Weighted cluster bounds for the Hubbard model on the pyrochlore lattice at n = 1

Spin-½ electrons move on an infinite three-dimensional lattice with sites A, B, C and D in each cell. Each cell's bonds, with the far end's cell offset in brackets, are A–B, A–C, A–D, B–C, B–D, C–D, B–A(1,0,0), C–A(0,1,0), D–A(0,0,1), B–D(1,0,−1), B–C(1,−1,0), C–D(0,1,−1). Each site has six bonds.

  H = −Σ_bonds t T_ij + Σ_sites U d_i,

with T_ij = Σ_σ (c†_iσ c_jσ + h.c.), n_i = n_i↑ + n_i↓ and d_i = n_i↑ n_i↓. Here t = 1 and U = 5. There is n = 1 electron per site, and e is the ground-state energy per site. How well do clusters of 2 to 9 sites, and stars, bound e from below?

Bounds are rounded outwards (lower ones down, upper ones up), and levels are rounded down unless marked “about”. Unless stated otherwise, gaps and percentages come from the printed numbers.

Single bonds. Sharing each site's terms equally among its bonds writes H as a sum of two-site operators h.
  12 per cell: h = −T_12 + (5/6)(d_1 + d_2). Its covalent and even ionic singlets form [[0, −2], [−2, 5/6]]. With N = 0 to 4 electrons the lowest levels are 0, −1, 5/12 − (1/12)√601 ≥ −1.6263, −1/6 and 5/3.
A bond holds N = 2 on average, and that level lies on the levels' lower convex hull, so e ≥ 3 × [−1.6263] = −4.8789.

Stars. Give each site its own terms, with μ = 2.5, and half of each of its bonds. Its neighbours then enter through a single orbital 2, with hopping ½√(Σt²).
  Σt² = 6 × 1², so h = −√1.5 T_12 + 5 d_1 − 2.5 n_1, with lowest levels 0, −3, −4, −3 and 0 for N = 0 to 4.
So e ≥ [4 × (−4.0000) + 2.5 × 4]/4 = −1.5000.

Upper bounds come from trial states. Uncorrelated sites, filled at random so as to minimize just the on-site terms, have energy 0. A Hartree–Fock state in a doubled cell (local spins up to 0.29, hardly any net spin) gives e ≤ −0.7569. Separate rods holding 17/24 of the bonds, in matrix-product states of bond dimension 50, give e ≤ −0.6361. A gap is the distance from a lower bound to −0.7569, relative to the energy 0.7569 gained over the uncorrelated sites.

Anderson's clusters. Averaging a ground state over the lattice's symmetries keeps its energy and gives equivalent terms equal means. All sites are equivalent. So if a cluster operator h has the same total coefficient, for each type of term, as one cell of H − μ Σ n_i, then 4e − 4μ = ⟨h⟩, which is at least the lowest level λ of h over all sectors of particle number and Sᶻ. Each bound has its own best μ, and a cluster's means refer to a mixture of the lowest states of h with the right density. The table gives the lower bound on e when each total is shared equally, and when the shares are optimized. Sites are named by position, so B100 is site B of cell (1,0,0).
row | sites | shape | bonds | largest sector | equal weights | optimized | gap | seconds
(a) | A000 B000 C000 | triangle | 3 | 9 | −2.0566 | −2.0566 | 172% | 0.1
(b) | A000 B000 C000 D000 | complete graph | 6 | 36 | −1.3074 | −1.3074 | 73% | <0.1
(c) | A000 B000 C000 D000 A001 | four triangles, one dangling site | 7 | 100 | −1.5921 | −1.2744 | 68% | 0.3
(d) | A001 B001 C001 D001 D010 A011 | five triangles | 9 | 400 | −1.4930 | −1.2453 | 65% | 0.7
(e) | A011 B011 C011 D011 C101 D110 A111 | eight triangles | 12 | 1225 | −1.2175 | −1.1660 | 54% | 1
(f) | A011 B011 C011 D011 A012 C101 D110 A111 | eight triangles, one dangling site | 13 | 4900 | −1.4036 | −1.1645 | 54% | 9
(g) | A011 B011 C011 D011 D020 A021 C101 D110 A111 | nine triangles | 15 | 15876 | −1.3851 | −1.1610 | 53% | 41
With equal weights (c), (d), (f) and (g) each lose to some smaller cluster. Optimized, (e) with 7 sites beats every equal-weight row.

Number the sites as listed, from 1. Row (c) has bonds 12 13 14 23 24 34 45. Its optimized weights, at μ = 3.85, round to
  h = −5.42(T_12 + T_13 + T_23)/3 − 6.19(T_14 + T_24 + T_34)/3 − 0.39 T_45 + 12.46(d_1 + d_2 + d_3)/3 + 7.6 d_4 − 0.06 d_5 − 10.41(n_1 + n_2 + n_3)/3 − 5.03 n_4 + 0.04 n_5.
With 0, 1, 2, … electrons the lowest levels are about 0.00, −9.78, −18.43, −19.50, −20.498, −20.498, −20.499, −20.14, −17.65, −15.16, −10.80. The proved minimum gives e ≥ [−20.4988 + 3.85 × 4]/4 = −1.2747. A separate certificate, not shown, has less rounded coefficients, and its own minimum over all particle numbers gives −1.2744.

Row (d) has bonds 12 13 14 23 24 34 35 36 56. Its optimized weights, at μ = 3.72, round to
  h = −5.18(T_12 + T_14 + T_24)/3 − 6.04(T_13 + T_23 + T_34)/3 − 0.73(T_35 + T_36)/2 − 0.05 T_56 + 11.83(d_1 + d_2 + d_4)/3 + 8.08 d_3 + 0.09(d_5 + d_6)/2 − 9.57(n_1 + n_2 + n_4)/3 − 5.2 n_3 − 0.11(n_5 + n_6)/2.
The levels are about 0.00, −9.49, −17.79, −18.88, −19.67, −19.861, −19.862, −19.854, −19.815, −19.32, −16.84, −14.36, −9.76. The proved minimum gives e ≥ [−19.8625 + 3.72 × 4]/4 ≥ −1.2457. A separate certificate with less rounded coefficients gives −1.2453.

Row (f) has bonds 12 13 14 23 24 26 27 28 34 45 67 68 78. In its certificate, at μ = 3.48, h is the sum over rows of the coefficient times the average of the operators.
operators | equal share | mean at equal shares (uncertified) | optimized coefficient, rounded
T_ij, total −12:
  T_12, T_23 | 2/13 | 0.71 | −2.34
  T_13 | 1/13 | 1.43 | −0.85
  T_14, T_34 | 2/13 | 0.46 | −1.74
  T_24 | 1/13 | 0.47 | −1.19
  T_26, T_27, T_28 | 3/13 | 0.85 | −3.41
  T_45 | 1/13 | 1.57 | −0.03
  T_67, T_68, T_78 | 3/13 | 0.33 | −2.44
d_i, total 20:
  d_1, d_3 | 1/4 | 0.08 | 3.59
  d_2 | 1/8 | 0.10 | 9.15
  d_4 | 1/8 | 0.16 | 2.06
  d_5 | 1/8 | 0.21 | 0
  d_6, d_7, d_8 | 3/8 | 0.19 | 5.2
n_i, total −13.92:
  n_1, n_3 | 1/4 | 0.80 | −2.73
  n_2 | 1/8 | 0.75 | −5.71
  n_4 | 1/8 | 1.00 | −1.52
  n_5 | 1/8 | 1.14 | 0
  n_6, n_7, n_8 | 3/8 | 1.17 | −3.96
The levels are about 0.00, −7.51, −12.66, −15.56, −18.22, −18.40, −18.541, −18.576, −18.579, −18.580, −18.558, −17.73, −16.50, −15.28, −14.00, −12.62, −7.84. The proved minimum gives e ≥ [−18.5803 + 3.48 × 4]/4 ≥ −1.1651. A separate certificate with less rounded coefficients gives −1.1645. Equal weights let ⟨T_45⟩ exceed ⟨T_67⟩ by 1.24, and the optimum brings both to about 0.60. Site 5 ends up nearly unused.

Reweighting (f) gains 0.2391, or 37% of its gap at equal weights. By the unrounded bounds of separate runs, reweighting only T_ij gives 52% of that gain, only n_i gives 19% and only d_i gives 7%. Reweighting all but T_ij gives 29%, all but n_i gives 55% and all but d_i gives 57%.

The gap 0.4076 of (f) splits among the terms of H by the difference of their uncertified means:
term | coefficient per site | mean in the bound | in the best trial state | part of the gap
T_ij | −3 | 0.5987 | 0.5250 | 0.221
d_i | 5 | 0.1263 | 0.1636 | 0.187

Result: −1.1610 ≤ e ≤ −0.7569, a gap of 53%. The lower bound comes from row (g), by a separate certificate that is not shown.